How low can the lattice energy of rigid-ion SrZnF₄ be, over all crystal structures?

Ions are modelled as classical hard spheres with central point charges: Sr²⁺ of radius 1.2 Å, Zn²⁺ of radius 0.6 Å and F⁻ of radius 1.35 Å. Two ions that don't overlap have the energy Z_i Z_j/r, with r in Å, so the unit is e²/(4πε₀ Å), about 14.4 eV. The radii only define a model, which needn't reproduce a real compound. Bound E₀, the infimum of the Ewald energy per formula unit over all periodic arrangements with the composition SrZnF₄, at any density and with any cell.

Bounds are rounded outwards (lower ones down, upper ones up), and the separate crystals' energies up. Gaps come from the printed bounds, as does the final percentage saved, which is rounded up.

Onsager spreads each charge over its ion's surface. By Newton's theorem no pair energy changes, and the total with the self-energies Z²/(2R) is a nonnegative field energy. So E₀ ≥ −(4/1.2 + 4/0.6 + 4/1.35)/2 ≈ −(3.3333 + 6.6667 + 2.963)/2 ≥ −6.49. Shells of like sign may overlap, since that only lowers their repulsion. So the cations' shells can grow by δ if the anions' shrink by δ. The best δ solves 4/(1.2 + δ)² + 4/(0.6 + δ)² = 4/(1.35 − δ)², and δ = 0.46 gives E₀ ≥ −(4/1.66 + 4/1.06 + 4/0.89)/2 ≈ −(2.4096 + 3.7736 + 4.4944)/2 ≥ −5.339.

The contact distances are Sr–Sr 2.4, Sr–Zn 1.8, Sr–F 2.55, Zn–Zn 1.2, Zn–F 1.95, F–F 2.7, and the radius ratios are 0.89 and 0.44. Each structure type (or its antitype) below has its free parameters tuned within a range and is shrunk until ions touch. Only the nearest shells are listed.
type | F around Sr | F around Zn | touching, to 0.5% | volume (Å³) | E, at most
zircon (c/a = 0.92) | 8 at 2.55–2.56, 8 at 4.84 | 4 at 1.95, 4 at 4.08 | Sr–F, Zn–F, F–F | 108 | −4.224
TlAlF₄ (c/a = 1.69) | 8 at 3.08, 8 at 3.84 | 6 at 1.95, 16 at 4.36–4.37 | Zn–F, F–F | 101 | −4.059
The first is I4₁/amd (origin choice 1) with a = 7.759 and c/a = 0.922, Sr at (0, 0, 0), Zn at (0, 0, 1/2), F at (0, 0.174, 0.303). Separate crystals, SrF₂ (fluorite type, −1.9759) + ZnF₂ (rutile type, −2.4443), give −4.420, which is lower.
The zircon type lies 1.115 above the better smearing bound. No shells overlap in it, so all of that is field energy.

More generally, replace each pair energy by a smooth h_ij(r) that is no larger beyond contact. If the matrix of Fourier transforms ĥ_ij(k) is positive semidefinite, the sum of h over all pairs and self-pairs is a sum of squares over k, so E₀ ≥ −[h_SrSr(0) + h_ZnZn(0) + 4h_FF(0)]/2. A semidefinite program takes h_ij as a Gaussian-smoothed pair energy plus a polynomial in r² times a Gaussian, and interval arithmetic verifies it. Its dual is the relaxed optimum, a set of neighbour shells (uncertified, and counted only above 0.02 neighbours) that no crystal need have. Gaps are relative to the best lattice energy found.
method | F touching Sr | F touching Zn | h_SrSr(0), h_ZnZn(0), h_FF(0) | lower bound | gap | seconds (per Gaussian width)
ionic radii | – | – | 3.333, 6.667, 0.741 | −6.49 | 47% | –
shifted radii | – | – | 2.4096, 3.7736, 1.1236 | −5.339 | 21% | –
degree 3 | 7.74 | 10.2 | 2.0403, 2.9200, 1.1534 | −4.787 | 8.3% | 0.9
degree 7 | 7.2 | 9.08 | 1.974, 2.831, 1.124 | −4.651 | 5.2% | 1.2
degree 15 | 7.55 | 8.7 | 1.9775, 2.8309, 1.1155 | −4.636 | 4.9% | 1.9
degree 23 | 7.55 | 8.69 | 1.9769, 2.8295, 1.1157 | −4.635 | 4.9% | 4.1
So −4.635 ≤ E₀ ≤ −4.420.

nearest shells | relaxed optimum | zircon type
Sr around Sr | 1.6 at 4.30, 14.5 at 6.46 | 4 at 4.27, 8 at 6.55
Zn around Sr | 8.44 at 3.69, 8.07 at 5.85 | 2 at 3.58, 4 at 4.27
F around Sr | 7.55 at 2.55, 10.8 at 4.14 | 8 at 2.55–2.56, 8 at 4.84
Zn around Zn | 7.76 at 3.10, 16.3 at 5.20 | 4 at 4.27, 8 at 6.55
F around Zn | 8.69 at 1.95, 14.4 at 3.47 | 4 at 1.95, 4 at 4.08
F around F | 11.5 at 2.70, 11.7 at 4.12 | 1 at 2.70, 1 at 2.81
Without the hard cores between like charges, the bound falls to −4.786, and the optimum has F–F pairs at 2.36.

So forming SrZnF₄ from the separate crystals above can save at most 4.9% of their lattice energy.